Beyond T2 with three-electron density matrices: HOSi⁻, (6e, 6o)

The model geometry is Cs, with these bond lengths in Å: Si–O 1.77; O–H 0.96. Angle: H–O–Si 104°. H is the Coulomb Hamiltonian of 6 electrons in the 6 natural orbitals of a ¹A′ CASSCF/cc-pVDZ solution, with 9 inner orbitals (7 a′, 2 a″) kept full. This finite model is defined by its integrals in double precision, and its lower bounds say nothing about the continuum.

Orbitals (Cs labels; main atomic weights):
1 (a′): σ(Si–O); O 2p 71%, Si 3p 18%
2 (a′): σ(O–H); O 2p 66%, H 1s 30%
3 (a′): Si 3p
4 (a″): Si 3pπ
5 (a′): σ*(O–H); H 1s 58%, O 2p 25%, non-valence 10%
6 (a′): σ*(Si–O); Si 3p 43%, O 2p 11%, non-valence 35%

The determinant Φ with occupations |222000⟩ lies at −364.2896 hartree. E is H's lowest singlet eigenvalue, in millihartree (mEh) from there, and −E will be called the correlation energy. How much of the gap that the two-electron conditions leave do the four three-electron conditions close, and which of them matter?

Energy bounds are rounded outwards (lower ones down, upper ones up). The gaps and percentages that follow come from the printed numbers.

⟨H⟩ is linear in the one- and two-electron density matrices (the moments), so its minimum under conditions that every state obeys is a lower bound, here certified in interval arithmetic. The minimizing moments are called the optimum. With annihilators a, occupations n = a†a and their total N, ⟨B†B⟩ ≥ 0 for any linear combination B of monomials aa (D), a†a† (Q) or a†a (G). For aaa (T1) or a†aa (T2), the three-electron terms cancel in ⟨B†B + BB†⟩ ≥ 0. The moments are spin-invariant, and obey the sum rules ⟨X(N − 6)⟩ = ⟨XS_z⟩ = 0 for X = 1 or a†a.

Full CI (100 ¹A′ functions) gives a state Ψ with the leading weights |222000⟩ 0.753, |220200⟩ 0.226, |202020⟩ 0.0060, |022002⟩ 0.0045, |112011⟩ 0.0041, |200220⟩ 0.0018. Another singlet lies only about 3.7 mEh higher, so an optimum may resemble a mixture of states more than Ψ. Ψ proves E ≤ −61.2218 and is numerically exact, so a lower bound's gap to that is its own slack. With two-electron moments alone:
conditions | E ≥ | gap | gap over −E | seconds
DQG | −63.28 | 2.0582 | 3.4% | 0.1
DQG+T1 | −61.835 | 0.6132 | 1.0% | 0.2
DQG+T1+T2 | −61.3437 | 0.1219 | 0.20% | 1.1

T1 and T2 each ask only that a sum of two squares be positive. With three-electron moments as further unknowns, each square can be held positive alone: ⟨B†B⟩ ≥ 0 for B of type aaa (D3) and a†a†a† (Q3), which add up to T1, and a†aa (E3) and a†a†a (F3), which add up to T2. The sum rules, now also with X = a†a†aa, tie the 20 electron triples to the 15 pairs. The unknowns grow from 237 to 1,707, and the new conditions are matrices of these sizes, by spatial symmetry.
operators | a′ | a″
D3, Q3, spin 1/2 | 45 | 25
D3, Q3, spin 3/2 | 10 | 10
E3, F3, spin 1/2 | 140 | 76
E3, F3, spin 3/2 | 55 | 35

Each line below adds some of them to DQG+T1+T2. An eigenvalue is the least value of a condition's mean square over B with coefficients of norm 1, and the last column has those below −10⁻⁵ of the conditions left out, at the optimum found. That optimum is uncertified. Its three-electron moments do not enter ⟨H⟩ and need not be unique, so one violated inequality can sometimes be mended at no cost, even where the whole condition cannot.
added | E ≥ | gap over −E | share of the DQG+T1+T2 gap closed | seconds | eigenvalues
D3 and Q3 | −61.3437 | 0.20% | 0% | 6.9 | E3 −0.0013, F3 −0.0014
E3 | −61.2290 | 0.012% | 94% | 7.2 | Q3 −0.00014, F3 −0.00017
F3 | −61.2288 | 0.011% | 94% | 6.7 | D3 −0.00022, E3 −0.00032
E3 and F3 | −61.2223 | 0.00082% | 99.6% | 9.7 | –
all four | −61.2223 | 0.00082% | 99.6% | 11 | –

With D3 and Q3, the optimum violates F3, for example on orbitals 1 [σ(Si–O)], 2 [σ(O–H)], 4 [Si 3pπ], 5 [σ*(O–H)] and 6 [σ*(Si–O)]. Take B₁ = a†₁↓a†₂↑a₅↓ and B₂ = a†₄↑a†₆↓a₄↓.
rounded mean of | Ψ | optimum
B₁†B₁ = (1−n₁↓)(1−n₂↑)n₅↓ = n₅↓ − n₁↓n₅↓ − n₂↑n₅↓ + n₁↓n₂↑n₅↓ | 0.00042 | 0.00038
B₂†B₂ = (1−n₄↑)n₄↓(1−n₆↓) | 0.00000 | 0.00023
B₁†B₂ = a†₅↓a₂↑a₁↓a†₄↑a†₆↓a₄↓ = −a†₄↑a†₅↓a†₆↓a₄↓a₂↑a₁↓ | 0.00000 | 0.00060
In the last column the cross term's size exceeds the Cauchy–Schwarz limit √(0.00038×0.00023) = 0.00030. For B = B₁ − B₂, ⟨B†B⟩ = 0.00038 + 0.00023 − 2×0.00060 = −0.00059, against 0.00042 in Ψ. T2 lets this pass, because the optimum's ⟨BB†⟩ is about 0.98, which makes up for it. Imposing this 2×2 block alone gains next to nothing.

The optima can be compared with Ψ. In this selection, n with no arrow counts both spins.
rounded mean of | Ψ | all four | DQG+T1+T2 | DQG
n₁ | 1.980 | 1.980 | 1.980 | 1.979
n₂ | 1.977 | 1.977 | 1.977 | 1.975
n₃ | 1.538 | 1.538 | 1.537 | 1.520
n₄ | 0.462 | 0.462 | 0.462 | 0.480
n₅ | 0.024 | 0.024 | 0.024 | 0.025
n₆ | 0.020 | 0.020 | 0.020 | 0.021
a†₄↑a†₄↓a₃↓a₃↑ | −0.421 | −0.421 | −0.421 | −0.425
a†₅↑a†₅↓a₂↓a₂↑ | −0.088 | −0.088 | −0.088 | −0.093
a†₆↑a†₆↓a₁↓a₁↑ | −0.077 | −0.077 | −0.077 | −0.081

So −61.2223 ≤ E ≤ −61.2218. The three-electron conditions close the gap to 0.0005 mEh, for 10 times the run time.